A particle in a wavy disc with the harmonics 3 and 4

A hard wall follows (0.6ρ cos t, ρ sin t), with ρ = 1 + 0.1 cos 3t + 0.1 cos 4t. Bound the lowest eigenvalue λ of the continuum −∇² inside.

Bounds, including those on the sums u and v, are rounded outwards (lower ones down, upper ones up). Percentages come from the printed bounds.

The area is 0.606π, so Faber–Krahn gives λ ≥ 9.543. In polar coordinates, these two sums solve −∇²ψ = k²ψ exactly, for k = 3.24 and 3.45:

u = J₀(3.24r) + 0.15 J₁(3.24r) cos θ − 0.44 J₂(3.24r) cos 2θ + 0.45 J₃(3.24r) cos 3θ + 1.4 J₄(3.24r) cos 4θ
v = J₀(3.45r) + 0.07 J₁(3.45r) cos θ − 0.35 J₂(3.45r) cos 2θ + 0.45 J₃(3.45r) cos 3θ + 0.87 J₄(3.45r) cos 4θ

Along the part of the wall that symmetry doesn't repeat, with each term rounded to four decimals and left out if that gives zero:

t | r, θ | u on the wall | v on the wall
0° | 0.720, 0.0° | 0.0379 + 0.0801 − 0.1847 + 0.0836 + 0.0817 = 0.0986 | −0.0404 + 0.0351 − 0.1553 + 0.0961 + 0.0628 = −0.0017
15° | 0.711, 24.1° | 0.0530 + 0.0738 − 0.1218 + 0.0249 − 0.0085 = 0.0214 | −0.0253 + 0.0325 − 0.1026 + 0.0286 − 0.0066 = −0.0734
30° | 0.685, 43.9° | 0.0995 + 0.0598 − 0.0068 − 0.0496 − 0.0686 = 0.0343 | 0.0217 + 0.0266 − 0.0057 − 0.0573 − 0.0529 = −0.0676
45° | 0.684, 59.0° | 0.1017 + 0.0427 + 0.0824 − 0.0742 − 0.0381 = 0.1145 | 0.0239 + 0.0190 + 0.0699 − 0.0857 − 0.0294 = −0.0023
60° | 0.779, 70.9° | −0.0603 + 0.0241 + 0.1554 − 0.0837 + 0.0250 = 0.0605 | −0.1370 + 0.0102 + 0.1288 − 0.0953 + 0.0191 = −0.0742
75° | 0.958, 80.9° | −0.2933 + 0.0071 + 0.2031 − 0.0677 + 0.1645 = 0.0137 | −0.3455 + 0.0024 + 0.1588 − 0.0745 + 0.1224 = −0.1364
90° | 1.100, 90.0° | −0.3881 + 0.1980 + 0.2999 = 0.1098 | −0.4025 + 0.1436 + 0.2175 = −0.0414
105° | 1.096, 99.1° | −0.3868 − 0.0027 + 0.1887 + 0.0814 + 0.2390 = 0.1196 | −0.4023 − 0.0002 + 0.1372 + 0.0863 + 0.1734 = −0.0056
120° | 0.962, 109.1° | −0.2974 − 0.0144 + 0.1680 + 0.1248 + 0.0487 = 0.0297 | −0.3486 − 0.0049 + 0.1311 + 0.1370 + 0.0362 = −0.0492
135° | 0.800, 121.0° | −0.0937 − 0.0365 + 0.0949 + 0.1052 − 0.0650 = 0.0049 | −0.1691 − 0.0152 + 0.0782 + 0.1194 − 0.0495 = −0.0362
150° | 0.685, 136.1° | 0.0995 − 0.0598 − 0.0068 + 0.0496 − 0.0686 = 0.0139 | 0.0217 − 0.0266 − 0.0057 + 0.0573 − 0.0529 = −0.0062
165° | 0.622, 155.9° | 0.2159 − 0.0789 − 0.1045 − 0.0180 − 0.0053 = 0.0092 | 0.1415 − 0.0360 − 0.0897 − 0.0210 − 0.0041 = −0.0093
180° | 0.600, 180.0° | 0.2563 − 0.0870 − 0.1497 − 0.0541 + 0.0430 = 0.0085 | 0.1837 − 0.0400 − 0.1289 − 0.0631 + 0.0334 = −0.0149

A fine grid with a bound on the second derivative proves u ≥ 0.0029 and v ≤ −0.0015 on the whole wall. As v(0) = 1, a nodal domain of v lies inside, so λ ≤ 3.45² = 11.9025. If u were negative somewhere inside, that nodal domain would have the level 3.24², and so by Faber–Krahn an area of at least 0.5509π. For r ≤ 0.25, |Jₘ(x)| ≤ (x/2)ᵐ/m! gives u ≥ J₀(0.81) − 0.104 > 0. The remaining area 0.5435π is too small. So u is positive, and by Barta λ ≥ 3.24² = 10.4976. Linear programs for the coefficients, which must leave a margin for the gaps in the grid, give:

highest order | lower | upper | gap/upper | time
0 | 4.6 | 16.1 | 71% | 0.2 s
1 | 4.7 | 13.8 | 66% | 0.4 s
2 | 8.7 | 13.6 | 36% | 0.2 s
4 | 10.5 | 11.9 | 12% | 0.3 s
7 | 10.83 | 11.60 | 6.6% | 0.5 s
11 | 11.01 | 11.37 | 3.2% | 0.9 s
17 | 11.08 | 11.31 | 2.0% | 1.1 s

The best lower bound, 11.08, beats Faber–Krahn by 16%.